Six neutrons in the 0h11/2 shell with pairing and a quadrupole force: bounds on the ground state

Six neutrons occupy one j = 11/2 orbit, a finite basis of 12 states, as in the simplest model of ¹²⁶Sn on a ¹²⁰Sn core. In MeV,
H = −2 n₀ − 0.76 n₂ − 0.27 n₄ + 0.26 n₆ + 0.51 n₈ + 0.05 n₁₀,
where n_J counts the pairs of angular momentum J = 0, 2, …, 10. The pair energies are those of a quadrupole–quadrupole attraction, rounded, with a further 1 MeV of attraction for J = 0. Bound E, the lowest of the 58 levels with any total spin I.

Bounds are rounded outwards (lower ones down, upper ones up), and the certificate's collected terms down. Gaps and percentages come from the printed numbers.

⟨H⟩ depends only on the mean n_J ≥ 0, so minimizing it under any conditions that every state obeys bounds E from below. There are 6·5/2 = 15 pairs, so E ≥ 15·(−2) = −30. That minimum has n₀ = 15.

The square of the rank-k multipole operator (k = 1, …, 11) can't be negative. Recoupled into pairs, it is G_k = 6 + 2 Σ R_k(J) n_J ≥ 0, with R_k(J) = −12{11/2 11/2 J; 11/2 11/2 k} (a 6j symbol). With v particles unpaired (the seniority), the quasi-spin Casimir gives n₀ = (6 − v)(8 − v)/24. The levels divide into 1 with v = 0, 5 with v = 2, 27 with v = 4 and 25 with v = 6, so n₀ ≤ 2.

Of these 12 inequalities the minimum violates seven. Each step imposes the violated one that raises the bound most. Only the closest runners-up are named, and bounds come from the unrounded minima.
1. G₁₁ = 6 − (58786 n₀ + 35530 n₂ + 10659 n₄ + 1463 n₆ + 77 n₈ + n₁₀)/29393 is −24 there. Imposing G₁₁ ≥ 0 gives E ≥ −5.40, at n₀ ≈ 3.00 and n₁₀ ≈ 12.00. In its place, G₃ (which was −24) would give −12.35, n₀ ≤ 2 would give −13.88 and G₁ (which was −24) would give −14.01.
2. G₃ = 6 − (6006 n₀ + 3198 n₂ − 1058 n₄ − 2730 n₆ + 294 n₈ + 2574 n₁₀)/3003 is −10.3 there. Imposing G₃ ≥ 0 gives E ≥ −5.03, at n₀ ≈ 1.68, n₄ ≈ 7.26 and n₁₀ ≈ 6.06. In its place, G₇ (which was −1.4) would give −5.12, n₀ ≤ 2 would give −5.12 and G₅ (which was −8.0) would give −5.16.
3. G₄ = 6 + (6006 n₀ + 1614 n₂ − 2593 n₄ − 525 n₆ + 2373 n₈ − 2871 n₁₀)/3003 is −2.7 there. Imposing G₄ ≥ 0 gives E ≥ −4.61, at n₀ ≈ 2.12, n₄ ≈ 4.57, n₆ ≈ 2.12 and n₁₀ ≈ 6.19. In its place, G₇ (which was −2.1) would give −4.63.
4. G₇ = 6 − (461890 n₀ − 204782 n₂ + 127585 n₄ − 114855 n₆ + 182055 n₈ + 27775 n₁₀)/230945 is −0.45 there. Imposing G₇ ≥ 0 gives E ≥ −4.53, at n₀ ≈ 2.014, n₂ ≈ 0.1998, n₄ ≈ 4.477, n₆ ≈ 2.143 and n₁₀ ≈ 6.166. In its place, n₀ ≤ 2 would give −4.55.
5. G₉ = 6 − (646646 n₀ − 260338 n₂ + 35853 n₄ + 250705 n₆ + 53767 n₈ + 1859 n₁₀)/323323 is −0.061 there. Imposing G₉ ≥ 0 gives E ≥ −4.52, at n₀ = 2, n₂ = 5/23, n₄ = 9/2, n₆ ≈ 2.11, n₈ = 1/46 and n₁₀ ≈ 6.15. In its place, n₀ ≤ 2 would give −4.52.
Now all 12 hold. For a certificate, subtract the conditions with rounded multipliers, collect terms, and give all 15 pairs the lowest coefficient:
H ≥ H − 1.14 G₁₁ − 0.0909 G₃ − 0.262 G₄ − 0.0541 G₇ − 0.172 G₉
≥ −10.3140 + 0.3900 n₀ + 0.3875 n₂ + 0.3865 n₄ + 0.3863 n₆ + 0.3861 n₈ + 0.3859 n₁₀
≥ −10.3140 + 15·0.3859 ≥ −4.53. The unrounded certificate, which isn't printed, proves the stronger −4.52.
Leaving out one group at a time, the linear program falls to −13.00 without the odd-rank G_k and to −4.53 without the even-rank G_k, and can spare seniority.

Trial states in this sector bound E from above. The one of seniority 0, with n_J ≈ 2.00, 1.00, 1.80, 2.60, 3.40, 4.20, gives E ≤ −2.62. The best vector in 58 determinants (10 ms), with n_J ≈ 1.90, 0.82, 2.55, 2.44, 2.67, 4.61, gives E ≤ −2.894. The best vector's excess of 1.636 MeV over −4.53 comes from the certificate's terms (multiplier times value in the unrounded state), led by 0.262·5.32 for G₄ (85%), 1.14·0.145 for G₁₁ (10%) and 0.172·0.208 for G₉ (2%).

For O of the form a†a†a† (T1) or a†a†a (T2), the three-body terms of O†O + OO† ≥ 0 cancel, which leaves 28 matrix conditions on the n_J, of size ≤ 6. Step 5 violates 16, above all T2 at rank 5/2. That one implies 23 n₀ + 59 n₂ + 22 n₄ + 2 n₆ + 167 n₈ − 102 n₁₀ ≥ 0, where step 5 has −462, and this cut alone gives −3.36. With all 28, a minimum (uncertified) has n_J ≈ 1.87, 0.79, 2.74, 2.39, 2.51, 4.70.
conditions | E ≥ | gap | time
sum rules | −30.00 | 677% | <1 ms
linear program | −4.52 | 41% | 1 ms
+ T1 | −3.11 | 5.4% | 20 ms
+ T2 | −2.938 | 1.1% | 50 ms
Gaps to the upper bound are shares of the 4.001 MeV of binding below 1.107, the mean energy of all states. So −2.938 ≤ E ≤ −2.894 MeV, with the lower bound from the T2 row, whose own certificate isn't printed.

At fixed I, Σ J(J + 1) n_J is fixed too, and each spin gets its own two lower bounds and upper bound. Here are eight of them.
I | levels | linear program | + T1, T2 | E ≤
0 | 3 | −4.52 | −2.94 | −2.89
2 | 4 | −3.44 | −2.03 | −1.78
3 | 3 | −2.70 | −1.29 | 0.52
4 | 6 | −3.31 | −1.96 | −0.95
5 | 3 | −2.54 | −1.20 | 0.01
6 | 7 | −3.10 | −1.78 | −0.65
7 | 4 | −2.30 | −0.97 | −0.13
8 | 6 | −2.76 | −1.46 | −0.66
The ground state lies at or below −2.89. Run on all 17 possible spins, listed or not, the linear program leaves I = 0, 2, 4 or 6 for it, the least bound among the rest being −2.76 at I = 8. Adding T1 and T2 proves that I = 0, the least bound among the rest being −2.33 at I = 10, where only the linear program was run.